The mixture A₃B₂C in a one-dimensional trap, with contact forces

Three bosons A of mass 2, two bosons B of mass 1 and one particle C of mass 6 move in ℝ, each with p²/2m + ½mx² (ħ = ω = 1). A pair at distance r has V = 0 for AA, V = −0.5δ(r) for AB, V = 0.5δ(r) for AC, V = 0.5δ(r) for BB and V = 0.25δ(r) for BC. E is the ground-state energy.

Bounds, including those on the pairs' levels, are rounded outwards (lower ones down, upper ones up). The gap and percentages come from the printed numbers.

The total mass is 6 + 2 + 6 = 14. Post's identity makes H − 1/2 a sum of pair terms ½wp² + ½kr² + V, with k = mm′/14 and w = (m + m′)²/(14mm′). For gδ(r) the lowest level is η√(wk), where 2Γ(¾ − η/2)/Γ(¼ − η/2) = −γ and γ = g/(w³k)^¼.
pair | number | k | w | √(wk) | γ | η | level ≥
AA | 3 | 2/7 | 2/7 | 0.2857 | 0 | 0.5000 | 0.1428
AB | 6 | 1/7 | 9/28 | 0.2143 | −1.90516 | −1.7521 | −0.3755
AC | 3 | 6/7 | 8/21 | 0.5714 | 1.07165 | 0.9111 | 0.5206
BB | 1 | 1/14 | 2/7 | 0.14286 | 2.4749 | 1.14074 | 0.1629
BC | 2 | 3/7 | 7/12 | 0.5000 | 0.4629 | 0.7191 | 0.3595
So E ≥ 0.5 + 3 × 0.1428 − 6 × 0.3755 + 3 × 0.5206 + 0.1629 + 2 × 0.3595 = 1.1191.

The internal kinetic energy of A₃ and B₂ can be reshared, since any normalized mix of pᵢ − P/N, pⱼ − P′/N′ and two species' relative momentum is conjugate to r, with P and P′ their total momenta. A share s from N bosons of total mass M gives like pairs w = 4s/M, and n unlike pairs √w = Σ√(s(N − 1)²/Mn) + √((M + M′)²/14MM′n). A gives 0.158 (was 3/7) to AA, 0.641 (was 1/7) to AB and 0.201 (was 3/7) to AC; B gives 0.858 (was 3/7) to AB, 0.081 (was 1/7) to BB and 0.061 (was 3/7) to BC (50 ms to optimize).
pair | w, rounded down | √(wk) | γ | η | level ≥
AA | 0.158 × 2/3 ≥ 0.10533 | 0.1735 | 0 | 0.5000 | 0.0867
AB | [√(0.641 × 1/9) + √(0.858 × 1/12) + √(4/63)]² ≥ 0.61818 | 0.2972 | −1.16656 | −0.5494 | −0.1633
AC | [√(0.201 × 2/9) + √(2/21)]² ≥ 0.27034 | 0.4814 | 1.386 | 0.9818 | 0.4726
BB | 0.081 × 2 ≥ 0.16200 | 0.10757 | 3.7876 | 1.24175 | 0.1335
BC | [√(0.061 × 1/4) + √(4/21)]² ≥ 0.31351 | 0.3666 | 0.7375 | 0.8166 | 0.2993
Now E ≥ 0.5 + 3 × 0.0867 − 6 × 0.1633 + 3 × 0.4726 + 0.1335 + 2 × 0.2993 = 1.9302.

From above take exp(−½Σar²), with a = 0.34 for AA, 0.35 for AB, 0.43 for AC, −0.01 for BB and 0.26 for BC. A pair has ⟨r²⟩ = (1/2)R and ⟨δ⟩ = 1/√(πR), where R is its resistance in a network of conductances a. Modes within A have stiffness 3 × 0.34 + 2 × 0.35 + 1 × 0.43 = 2.15 and within B have stiffness 3 × 0.35 − 2 × 0.01 + 1 × 0.26 = 1.29. Energies are rounded up.
pair | R | (1/4)a(1/m + 1/m′) | (1/4)kR | ⟨V⟩ | all such pairs
AA | 2/2.15 ≈ 0.9302 | 0.0850 | 0.0665 | 0 | 0.4545
AB | (2/3)/2.15 + (1/2)/1.29 + 1/2.471 ≈ 1.1024 | 0.1313 | 0.0394 | −0.2686 | −0.5874
AC | (2/3)/2.15 + 1/1.7068 ≈ 0.8960 | 0.0717 | 0.1920 | 0.2981 | 1.6854
BB | 2/1.29 ≈ 1.550 | −0.0050 | 0.0277 | 0.2266 | 0.2493
BC | (1/2)/1.29 + 1/1.319 ≈ 1.146 | 0.0759 | 0.1228 | 0.1318 | 0.6610
With the centre of mass, E ≤ 2.9628.

So 1.9302 ≤ E ≤ 2.9628. The gap 1.0326 is 34% of the trial state's Σ|⟨V⟩| = 3.00, and resharing closed 44% of Post's. Gaussians of the unrounded widths overshoot the reshared levels by totals of 0.0243 for AA, 0.4457 for AB, 0.2788 for AC, 0.1469 for BB and 0.0474 for BC, leaving 0.0895 for the trial state's extra kinetic energy and rounding. Attraction wins, as E is below the free 3.

Changing only AB gives:
V for AB | A's share to AB | Post | reshared | upper
0.5δ(r) | 0.2 | 4.748 | 4.761 | 5.527
−0.25δ(r) | 0.37 | 3.002 | 3.136 | 3.713
−δ(r) | 0.907 | −5.940 | −1.507 | 1.077